The anatomy of a DQG certificate for triplet MoC at 3.4 Å, (10e, 10o)

The bond is stretched from 1.68 to 3.4 Å. H is the Coulomb Hamiltonian of 10 electrons in the 10 natural orbitals of a ³A₂ CASSCF/def2-TZVP (core potential on Mo) solution, with 5 inner orbitals (3 a₁, 1 b₁, 1 b₂) kept full. This finite model is defined by its integrals in double precision, and its lower bounds say nothing about the continuum.

Orbitals (C2v labels; main atomic weights):
1 (a₁): C 2sσ
2 (a₁): σ; Mo 4d 59%, C 2p 32%
3 (b₁), 4 (b₂): π; Mo 4d 53%, C 2p 46%
5 (a₁), 6 (a₂): Mo 4dδ
7 (b₁), 8 (b₂): π*; C 2p 52%, Mo 4d 46%
9 (a₁): σ*; Mo 4d 38%, C 2p 37%
10 (a₁): σ*; Mo 5s 40%, C 2p 27%, non-valence 30%

The determinant Φ with occupations |2222110000⟩ and unpaired spins up lies at −104.6455 hartree. E is H's lowest triplet eigenvalue, in millihartree (mEh) from there, and −E will be called the correlation energy. Which spin and symmetry blocks of the D, Q and G conditions carry the lower bound, and which squares hold its slack?

Energy bounds are rounded outwards (lower ones down, upper ones up). The gaps and percentages that follow come from the printed numbers, except the channels' shares in Φ and Ψ, which are rounded to add up to 100%.

⟨H⟩ is linear in the one- and two-electron density matrices (the moments), so its minimum under conditions that every state obeys is a lower bound, here certified in interval arithmetic. The minimizing moments are called the optimum. With annihilators a, occupations n = a†a and their total N, ⟨B†B⟩ ≥ 0 for any linear combination B of monomials aa (D), a†a† (Q) or a†a (G). For aaa (T1) or a†aa (T2), the three-electron terms cancel in ⟨B†B + BB†⟩ ≥ 0. T2′ is ⟨B†B + CC†⟩ ≥ 0, where C is of type a†aa and B adds single annihilators to it. The moments are averaged over the triplet (Φ's and Ψ's below, too), and obey the sum rules ⟨S²⟩ = 2 and ⟨X(N − 10)⟩ = 0 for X = 1 or a†a. So the 10 electrons form 14 singlet and 31 triplet pairs, as do the 10 holes. The singlet operators are P(p,q) = (a_p↑a_q↓ + a_q↑a_p↓)/√2, P(p,p) = a_p↑a_p↓ and C(p,q) = (a†_p↑a_q↑ + a†_p↓a_q↓)/√2, and the triplets are represented by R(p,q) = a_p↑a_q↑ and M(p,q) = a†_p↑a_q↓. Each condition thus splits into a singlet and a triplet channel, which are matrices with a row for each operator.

Full CI (7,476 ³A₂ functions) gives a state Ψ with the leading weights |2111111110⟩ 0.070, |2211111100⟩ 0.055, |2112111010⟩ 0.054, |2121110110⟩ 0.054, |2222110000⟩ 0.047, |2122110010⟩ 0.041 and occupations 1.963, 1.091, 1.086, 1.086, 1.000, 1.000, 0.914, 0.914, 0.906, 0.041. With such a weight, Φ may lie well above the Hartree–Fock determinant, which would make relative gaps look smaller. Ψ proves E ≤ −582.973 and is numerically exact, so a lower bound's gap to that is its own slack. DQG gives E ≥ −612.5 in 0.4 s, a gap of 29.527 mEh, or 5.1% of the correlation energy.

The multipliers found write H − L = Σ w B†B, with L the bound and w ≥ 0 in mEh, up to the sum rules and the spin average. So in Φ the squares add up to −L = 612.5 mEh. These are the largest, with the leading terms of each normalized B (all such details are uncertified).
block | terms of B that annihilate Φ | its other terms | w | ⟨B†B⟩ in Φ | product
G singlet A₁ | 0.34 C(3,7) − 0.34 C(4,8) − 0.28 C(2,9) + … | 0.31 C(1,1) + 0.31 C(7,3) − 0.31 C(8,4) − 0.30 C(5,5) − 0.30 C(6,6) + … | 1498 | 0.26 | 389
Q singlet A₁ | 0.80 P†(1,1) − 0.30 P†(1,10) − 0.20 P†(1,2) + … | 0.14 P†(7,7) + 0.14 P†(8,8) + 0.09 P†(10,10) + 0.09 P†(9,9) + 0.08 P†(9,10) | 426 | 0.065 | 27.7
G singlet A₁ | 0.46 C(5,9) + 0.34 C(2,5) − 0.21 C(3,7) + … | 0.39 C(5,2) + 0.39 C(9,5) + 0.21 C(3,3) − 0.21 C(4,4) − 0.18 C(7,3) + … | 68.6 | 0.22 | 15.1
G singlet A₂ | 0.46 C(6,9) + 0.34 C(2,6) + 0.21 C(3,8) + … | 0.39 C(6,2) + 0.39 C(9,6) − 0.18 C(7,4) + 0.18 C(8,3) + … | 68.6 | 0.22 | 15.1
That is 73% of the sum.

In Ψ they add up to the gap, and the bound would be exact if every B annihilated Ψ. These are the largest there.
block | terms of B that annihilate Φ | its other terms | w | ⟨B†B⟩ in Ψ | product
G singlet A₁ | 0.34 C(3,7) − 0.34 C(4,8) − 0.28 C(2,9) + … | 0.31 C(1,1) + 0.31 C(7,3) − 0.31 C(8,4) − 0.30 C(5,5) − 0.30 C(6,6) + … | 1498 | 0.0034 | 5.09
G triplet A₁ | 0.68 M(1,10) − 0.67 M(1,1) + 0.16 M(1,2) + … | 0.06 M(9,2) − 0.06 M(10,1) − 0.05 M(10,2) + 0.04 M(7,3) − 0.04 M(8,4) + … | 306 | 0.0097 | 2.97
G triplet A₁ | 0.50 M(9,10) − 0.48 M(2,10) + 0.31 M(3,3) + … | 0.20 M(5,5) + 0.20 M(6,6) + 0.08 M(7,3) − 0.08 M(8,4) + 0.07 M(9,2) + … | 41.1 | 0.065 | 2.67
G triplet A₁ | 0.84 M(10,10) + 0.41 M(1,1) + 0.24 M(1,10) + … | −0.03 M(10,1) + 0.02 M(7,3) − 0.02 M(8,4) + 0.02 M(9,2) + 0.01 M(5,5) + … | 134 | 0.015 | 2.01
That is 43% of the sum.

Each channel's share of those two sums, over all its squares before rounding, and the bound without it:
channel | rows | in Φ | in Ψ | E ≥ without it | factor on the gap
D singlet | 55 | 9% | 6% | −626.6 | ×1.48
D triplet | 45 | < 1% | < 1% | −612.5 | ×1.00
Q singlet | 55 | 14% | 18% | −646.0 | ×2.13
Q triplet | 45 | < 1% | < 1% | −612.5 | ×1.00
G singlet | 100 | 75% | 45% | −5176 | ×156
G triplet | 100 | 2% | 31% | −636.3 | ×1.81

Without the G singlet, the optimum violates G, for example on orbitals 3, 4 [π] and 7, 8 [π*]. Take B₁ = a†₃↑a₇↑ and B₂ = a†₄↓a₈↓.
rounded mean of | Ψ | optimum
B₁†B₁ = (1−n₃↑)n₇↑ = n₇↑ − n₃↑n₇↑ | 0.326 | −0.006
B₂†B₂ = (1−n₄↓)n₈↓ = n₈↓ − n₄↓n₈↓ | 0.326 | −0.006
B₁†B₂ = a†₇↑a₃↑a†₄↓a₈↓ = −a†₄↓a†₇↑a₈↓a₃↑ | 0.097 | 0.369
The last column's −0.006 for B₁ is already impossible, and the cross term makes it worse. For B = B₁ − B₂, ⟨B†B⟩ = −0.006 − 0.006 − 2×0.369 = −0.750, against 0.458 in Ψ.

Without the Q singlet, the optimum violates Q, for example on orbitals 2 [σ] and 9 [σ*]. Take B₁ = a†₉↑a†₉↓ and B₂ = a†₂↑a†₂↓.
rounded mean of | Ψ | optimum
B₁†B₁ = (1−n₉↑)(1−n₉↓) = 1 − n₉↑ − n₉↓ + n₉↑n₉↓ | 0.343 | 0.277
B₂†B₂ = (1−n₂↑)(1−n₂↓) = 1 − n₂↑ − n₂↓ + n₂↑n₂↓ | 0.251 | 0.049
B₁†B₂ = a₉↓a₉↑a†₂↑a†₂↓ = a†₂↑a†₂↓a₉↓a₉↑ | −0.291 | −0.175
In the last column the cross term's size exceeds the Cauchy–Schwarz limit √(0.277×0.049) = 0.117. For B = B₁ + 2B₂, ⟨B†B⟩ = 0.277 + 4×0.049 − 4×0.175 = −0.227, against 0.183 in Ψ.

Without the G triplet, the optimum violates G, for example on orbitals 3, 4 [π]. Take B₁ = a†₃↑a₃↓ and B₂ = a†₄↑a₄↓.
rounded mean of | Ψ | optimum
B₁†B₁ = (1−n₃↑)n₃↓ = n₃↓ − n₃↑n₃↓ | 0.198 | 0.031
B₂†B₂ = (1−n₄↑)n₄↓ = n₄↓ − n₄↑n₄↓ | 0.198 | 0.031
B₁†B₂ = a†₃↓a₃↑a†₄↑a₄↓ = a†₃↓a†₄↑a₄↓a₃↑ | −0.033 | −0.175
In the last column the cross term's size exceeds the Cauchy–Schwarz limit √(0.031×0.031) = 0.031. For B = B₁ + B₂, ⟨B†B⟩ = 0.031 + 0.031 − 2×0.175 = −0.288, against 0.330 in Ψ.

Without the D singlet, the optimum violates D, for example on orbitals 3 [π] and 7 [π*]. Take B₁ = a₃↓a₃↑ and B₂ = a₇↓a₇↑.
rounded mean of | Ψ | optimum
B₁†B₁ = n₃↑n₃↓ | 0.345 | 0.342
B₂†B₂ = n₇↑n₇↓ | 0.260 | 0.208
B₁†B₂ = a†₃↑a†₃↓a₇↓a₇↑ | −0.299 | −0.302
In the last column the cross term's size exceeds the Cauchy–Schwarz limit √(0.342×0.208) = 0.267. For B = B₁ + B₂, ⟨B†B⟩ = 0.342 + 0.208 − 2×0.302 = −0.054, against 0.007 in Ψ.

Dropping a single symmetry block of G gives these lower bounds, and factors on the gap.
symmetry | rows | singlet | triplet
A₁ | 34 | −5175 (×156) | −636.3 (×1.81)
A₂ | 18 | −639.7 (×1.92) | −612.5 (×1.00)
B₁ | 24 | −639.6 (×1.92) | −612.5 (×1.00)
B₂ | 24 | −639.6 (×1.92) | −612.5 (×1.00)

Adding three-index channels to DQG, one at a time:
added | rows | E ≥ | gap closed | seconds
T1 doublet | 330 | −598.87 | 46% | 0.9
T1 quartet | 120 | −611.6 | 3.0% | 0.4
T2′ doublet | 1010 | −584.598 | 94% | 6.6
T2′ quartet | 450 | −603.5 | 30% | 1
all four | 1910 | −584.411 | 95% | 8.5